Ising model on the Lieb lattice: how to share the energy among clusters

The infinite Lieb lattice consists of the integer points (x, y) with no odd coordinate (type A) or one (type B), with metric R² = x² + y². Each site has a spin σ = ±1, and H = Σ J σᵢσⱼ − Σ h σᵢ, counting each pair once, with couplings labelled by symmetry class.

class | R² | example | pairs per site
1 | 1 | (0,0) to (1,0), A–B | 4/3
2 | 2 | (1,0) to (0,1), B–B | 4/3
3 | 4 | (0,0) to (2,0), A–A | 2/3

Bound the ground-state energy per site, E₀, for (J₁, J₂, J₃, h) = (5, 3, 3, 9), (3, 2, 1, 4) and (3, 3, 3, 10).

With spatial averages M = ⟨σ⟩ and C = ⟨σᵢσⱼ⟩, the energy per site is E = (4/3)J₁C₁ + (4/3)J₂C₂ + (2/3)J₃C₃ − (1/3)hM_A − (2/3)hM_B. If a cluster's energy ε averages to E over its symmetry images, then E₀ ≥ min ε. Equal shares divide each coefficient by the number of such terms in the cluster. Optimized shares, from a linear program, move weight between terms that are congruent under the lattice's symmetries. Consistent marginals also allow differences of congruent products that are not in H, which average to zero too. Every bound is checked exactly on all states. The clusters need not be nested, and a site's letter also stands for its value.

sites | cluster | terms in M_A, M_B, C₁, C₂, C₃ | states up to symmetry
5 | a (0,0), b (1,0), c (2,0), d (0,1), e (0,2) | 3, 2, 4, 1, 2 | 20
8 | a (0,0), b (1,0), c (2,0), d (0,1), e (2,1), f (0,2), g (1,2), k (2,2) | 4, 4, 8, 4, 4 | 51
9 | a (0,−1), b (2,−1), c (−1,0), d (0,0), e (1,0), f (2,0), g (3,0), k (0,1), l (2,1) | 2, 7, 8, 8, 1 | 176
13 | a (−2,−2), b (0,−2), c (2,−2), d (0,−1), e (−2,0), f (−1,0), g (0,0), k (1,0), l (2,0), m (0,1), o (−2,2), p (0,2), r (2,2) | 9, 4, 8, 4, 12 | 1236

The 5-site cluster can be checked by hand. The table below lists its states up to symmetry, with their sums of the terms in M_A, M_B, C₁, C₂, C₃, and their energies.
For (5, 3, 3, 9), equal shares for (M_A, M_B, C₁, C₂, C₃) are (−1, −3, 5/3, 4, 1), which gives ε₁ ≥ −25/3. Adding −(5/9)(bc + de) + (5/9)(ab + ad), which averages to 0, gives ε₁′ ≥ −65/9.
For (3, 2, 1, 4), equal shares are (−4/9, −4/3, 1, 8/3, 1/3), which gives ε₂ ≥ −46/9. Adding −(2/3)(bc + de) + (2/3)(ab + ad), which averages to 0, gives ε₂′ ≥ −34/9.
For (3, 3, 3, 10), equal shares are (−10/9, −10/3, 1, 4, 1), which gives ε₃ ≥ −64/9. Adding (1/9)(c + e) − (2/9)a − (1/3)(bc + de) + (1/3)(ab + ad), which averages to 0, gives ε₃′ ≥ −20/3.

abcde | sums of its terms | 3ε₁ | 9ε₁′ | 9ε₂ | 9ε₂′ | 9ε₃ | 3ε₃′
+++++ | 3, 2, 4, 1, 2 | 11 | 33 | 30 | 30 | 0 | 0
++++− | 1, 2, 2, 1, 0 | 1 | 13 | 14 | 26 | −16 | −4
+++−+ | 3, 0, 0, −1, 2 | −15 | −45 | −30 | −30 | −48 | −16
+++−− | 1, 0, 2, −1, 0 | −5 | −25 | −10 | −22 | −28 | −12
++−+− | −1, 2, 0, 1, −2 | −9 | −7 | −2 | 22 | −32 | −8
++−−+ | 1, 0, −2, −1, 0 | −25 | −65 | −46 | −34 | −64 | −20
++−−− | −1, 0, 0, −1, −2 | −15 | −45 | −26 | −26 | −44 | −16
+−+−+ | 3, −2, −4, 1, 2 | 7 | 21 | 6 | 6 | 48 | 16
+−+−− | 1, −2, −2, 1, 0 | 17 | 41 | 26 | 14 | 68 | 20
+−−−− | −1, −2, 0, 1, −2 | 27 | 61 | 46 | 22 | 88 | 24
−++++ | 1, 2, 0, 1, −2 | −15 | −65 | −10 | −34 | −52 | −20
−+++− | −1, 2, −2, 1, 0 | −13 | −49 | −14 | −26 | −32 | −12
−++−+ | 1, 0, 0, −1, −2 | −21 | −63 | −34 | −34 | −64 | −20
−++−− | −1, 0, 2, −1, 0 | 1 | −7 | −2 | −14 | −8 | −4
−+−+− | −3, 2, −4, 1, 2 | −11 | −33 | −18 | −18 | −12 | −4
−+−−+ | −1, 0, −2, −1, 0 | −19 | −47 | −38 | −26 | −44 | −12
−+−−− | −3, 0, 0, −1, 2 | 3 | 9 | −6 | −6 | 12 | 4
−−+−+ | 1, −2, 0, 1, −2 | 21 | 83 | 38 | 62 | 68 | 28
−−+−− | −1, −2, 2, 1, 0 | 43 | 139 | 70 | 82 | 124 | 44
−−−−− | −3, −2, 4, 1, 2 | 65 | 195 | 102 | 102 | 180 | 60

For (5, 3, 3, 9), take σ = −1 only where 2x + y ≡ 0 mod 4 (6-site cell). Its moments (M_A, M_B, C₁, C₂, C₃) are (0, 1/2, −1/2, 0, 0), so E₀ ≤ −19/3. The table gives a lowest state of each cluster under equal shares, and its lower bounds. Gaps, in brackets, are relative to the ordering energy (a uniformly random configuration’s energy minus this one’s), 19/3. An entry “same” repeats the bound to its left.

sites | lowest state | equal | optimized | marginals
5 | ++−−+ | −25/3 (32%) | −65/9 (14%) | same
8 | ++−−+++− | −19/3 | same | same
9 | +++−−+−++ | −173/21 (30%) | −65/9 (14%) | same
13 | +++−−+++−−+++ | −9 (42%) | −65/9 (14%) | −19/3

So E₀ = −19/3. On 5 sites equal shares pick ++−−+, which, averaged over the cluster's symmetries, gives ⟨ab⟩ = 0 but ⟨bc⟩ = −1, although these are congruent. On 13 sites optimized shares still allow +++−−+++−−+++ (2/3) and −+−+++−+++−+− (1/3), which give ⟨bfg⟩ = 1/3 but ⟨abd⟩ = −1.

For (3, 2, 1, 4), take σ = −1 only where y ≡ 1 mod 2 (3-site cell). Its moments are (1, 0, 0, −1, 1), so E₀ ≤ −10/3. Gaps, in brackets, are relative to the ordering energy, 10/3.

sites | lowest state | equal | optimized | marginals
5 | ++−−+ | −46/9 (53%) | −34/9 (13%) | same
8 | +++−−+++ | −10/3 | same | same
9 | +++−−+−++ | −29/7 (24%) | −34/9 (13%) | same
13 | +++−−+++−−+++ | −146/27 (62%) | −34/9 (13%) | −10/3

So E₀ = −10/3. On 13 sites optimized shares still allow +++−−+++−−+++ (2/3) and −+−+++−+++−+− (1/3), which give ⟨bf⟩ = 1 but ⟨ad⟩ = −1/3.

For (3, 3, 3, 10), take σ = −1 only at (0,0), (0,1), (0,3), with periods (2,2), (2,−2) (6-site √2×√2 cell). Its moments are (0, 0, 0, −1, −1), so E₀ ≤ −6. Gaps, in brackets, are relative to the ordering energy, 6.

sites | lowest state | equal | optimized | marginals
5 | ++−−+ | −64/9 (19%) | −20/3 (11%) | same
8 | ++−−−−++ | −6 | same | same
9 | +++−−+−++ | −55/7 (31%) | −20/3 (11%) | same
13 | +++−−+++−−+++ | −212/27 (31%) | −20/3 (11%) | −6

So E₀ = −6. On 13 sites optimized shares still allow +++−−+++−−+++ (2/3) and −+−+++−+++−+− (1/3), which give ⟨abfg⟩ = 1 but ⟨abde⟩ = −1/3.

The linear programs for the two largest clusters took 0.07 s on 9 sites and 0.5 s on 13 sites.